4 to 38 fermions held together by a Coulomb-plus-linear potential in two dimensions

N identical fermions move in the two-dimensional continuum at zero total momentum, with H = Σpᵢ²/2m + Σv(rᵢⱼ) over all pairs and v(r) = r − 2/r. Units are ħ = m = 1. They have three spin states. Bound the bottom E of the spectrum when these hold 2 + 1 + 1, 4 + 3 + 3, 10 + 8 + 1 or 15 + 12 + 11 particles.

Bounds are rounded outwards (lower ones down, upper ones up), with each boson energy in the summary rounded up. Gaps come from the printed numbers.

Pairs. At zero total momentum H is the sum over pairs of ap² + v with a = 2/N (Hall–Post), so an even pair is above that operator's lowest even level, and an odd pair above its lowest odd one. Even pairs outnumber odd ones by at most Σ(column − row) over the Young diagram whose columns are the spin populations.
Stars. H is also half the sum, over each choice of a central particle, of the others moving independently around it in ap² + v with a = 1/(N − 1) (Lévy-Leblond). They must fill its levels by Pauli's rule. Let Fₙ be the sum of the lowest n states; labels such as 1p count the levels within a partial wave. A spin state with n particles then contributes [(N − n)Fₙ + nFₙ₋₁]/2.
Upper bounds come from determinants of oscillator orbitals, the lowest being exp(−r²/2s), filled in the order x, y, xx, xy, …. With Q quanta, their internal kinetic energy is (Q + (N − 1))/2s, and their potential energy is a sum of Talmi integrals Iₖ, the means of v in the densities r²ᵏ exp(−r²/2s). As v is concave in r², any tangent α + λr² lies above it, and that solvable problem bounds E from the same side (envelope theory).

N = 2 + 1 + 1. At a = 1/2 the even and odd levels are at least −7.753 and 0.295. The diagram gives 2, so at least 2 of the 6 pairs are odd, and E ≥ 4 × (−7.753) + 2 × 0.295 ≥ −30.43. At a = 1/3 the lowest states are at or above −11.835 (1s) and −0.466 (1p ×2), so E ≥ F₂ + 4 F₁ = 1 × (−12.301) + 4 × (−11.835) ≥ −59.65. The determinant has Q = 1 and ⟨H⟩ = 2/s + 4I₀ + 2I₁. At s = 0.0901, I₀, I₁, … ≈ −7.975, −3.611, so ⟨H⟩ ≈ 22.20 − 39.12 and E ≤ −16.92. The tangent at r = 0.71 has α ≈ −3.870 and λ ≈ 3.498, so E ≤ 6α + 4√(8λ) ≤ −2.06.

N = 4 + 3 + 3. At a = 1/5 the even and odd levels are at least −19.91 and −1.67. The diagram gives −3, so at least 24 of the 45 pairs are odd, and E ≥ 21 × (−19.91) + 24 × (−1.67) ≥ −458.2. At a = 1/9 the lowest states are at or above −35.95 (1s), −3.68 (1p ×2) and −3.62 (2s), so E ≥ 3 F₄ + 9 F₃ + 3 F₂ = 3 × (−46.93) + 9 × (−43.31) + 3 × (−39.63) ≥ −649.5. The determinant has Q = 8 and ⟨H⟩ = 8.5/s + 17I₀ + (41/2)I₁ + 3I₂ + (9/2)I₃. At s = 0.047, I₀, I₁, … ≈ −11.29, −5.374, −3.826, −3.019, so ⟨H⟩ ≈ 180.9 − 327.2 and E ≤ −146.3. The tangent at r = 0.604 has α ≈ −4.665 and λ ≈ 5.366, so E ≤ 45α + 17√(20λ) ≤ −33.8.

N = 10 + 8 + 1. At a = 2/19 the even and odd levels are at least −37.95 and −3.92. The diagram gives −63, so at least 117 of the 171 pairs are odd, and E ≥ 54 × (−37.95) + 117 × (−3.92) ≥ −2508. At a = 1/18 the lowest states are at or above −71.98 (1s), −7.84 (1p ×2), −7.81 (2s), −2.48 (1d ×2), −2.40 (2p ×2), −2.37 (3s) and −0.77 (1f ×2), so E ≥ 4.5 F₁₀ + 5 F₉ + 5.5 F₈ + 4 F₇ + 9 F₁ = 4.5 × (−108.37) + 5 × (−107.60) + 5.5 × (−105.23) + 4 × (−102.83) + 9 × (−71.98) ≥ −2664. The determinant has Q = 34 and ⟨H⟩ = 26/s + ⟨V⟩. At s = 0.0467, ⟨H⟩ ≈ 557 − 952 and E ≤ −395. The tangent at r = 0.705 has α ≈ −3.903 and λ ≈ 3.563, so E ≤ 171α + 52√(38λ) ≤ −62.

N = 15 + 12 + 11. At a = 1/19 the even and odd levels are at least −75.98 and −8.29. The diagram gives −192, so on average at least 447.5 of the 703 pairs are odd, and E ≥ 255.5 × (−75.98) + 447.5 × (−8.29) ≥ −23123. At a = 1/37 the lowest states are at or above −147.99 (1s), −16.37 (1p ×2), −16.35 (2s), −5.72 (1d ×2), −5.68 (2p ×2), −5.67 (3s), −2.66 (1f ×2), −2.59 (2d ×2) and −2.55 (3p ×2), so E ≥ 11.5 F₁₅ + 7.5 F₁₄ + 13 F₁₂ + 19.5 F₁₁ + 5.5 F₁₀ = 11.5 × (−241.15) + 7.5 × (−238.60) + 13 × (−233.46) + 19.5 × (−230.87) + 5.5 × (−228.21) ≥ −13355. The determinant has Q = 92 and ⟨H⟩ = 64.5/s + ⟨V⟩. At s = 0.021, ⟨H⟩ ≈ 3071.4 − 5658.0 and E ≤ −2586. The tangent at r = 0.554 has α ≈ −5.1382 and λ ≈ 6.7838, so E ≤ 703α + 129√(76λ) ≤ −683.

Summary. The first bound puts every pair in the even level. The gap is between the best lower bound and the upper one, relative to the trial state's kinetic energy.
N | no Pauli rule | parity | stars | upper bound | gap
2 + 1 + 1 | −46.52 | −30.43 | −59.65 | −16.92 | 61% (parity)
4 + 3 + 3 | −896.0 | −458.2 | −649.5 | −146.3 | 172% (parity)
10 + 8 + 1 | −6490 | −2508 | −2664 | −395 | 379% (parity)
15 + 12 + 11 | −53414 | −23123 | −13355 | −2586 | 351% (stars)
Subtracting the energy of a Gaussian state of as many bosons proves that antisymmetry costs at least −30.43 + 36.21 = 5.78 for N = 4, −458.2 + 702.3 = 244.1 for N = 10, −2508 + 5094 = 2586 for N = 19 and −13355 + 41943 = 28588 for N = 38.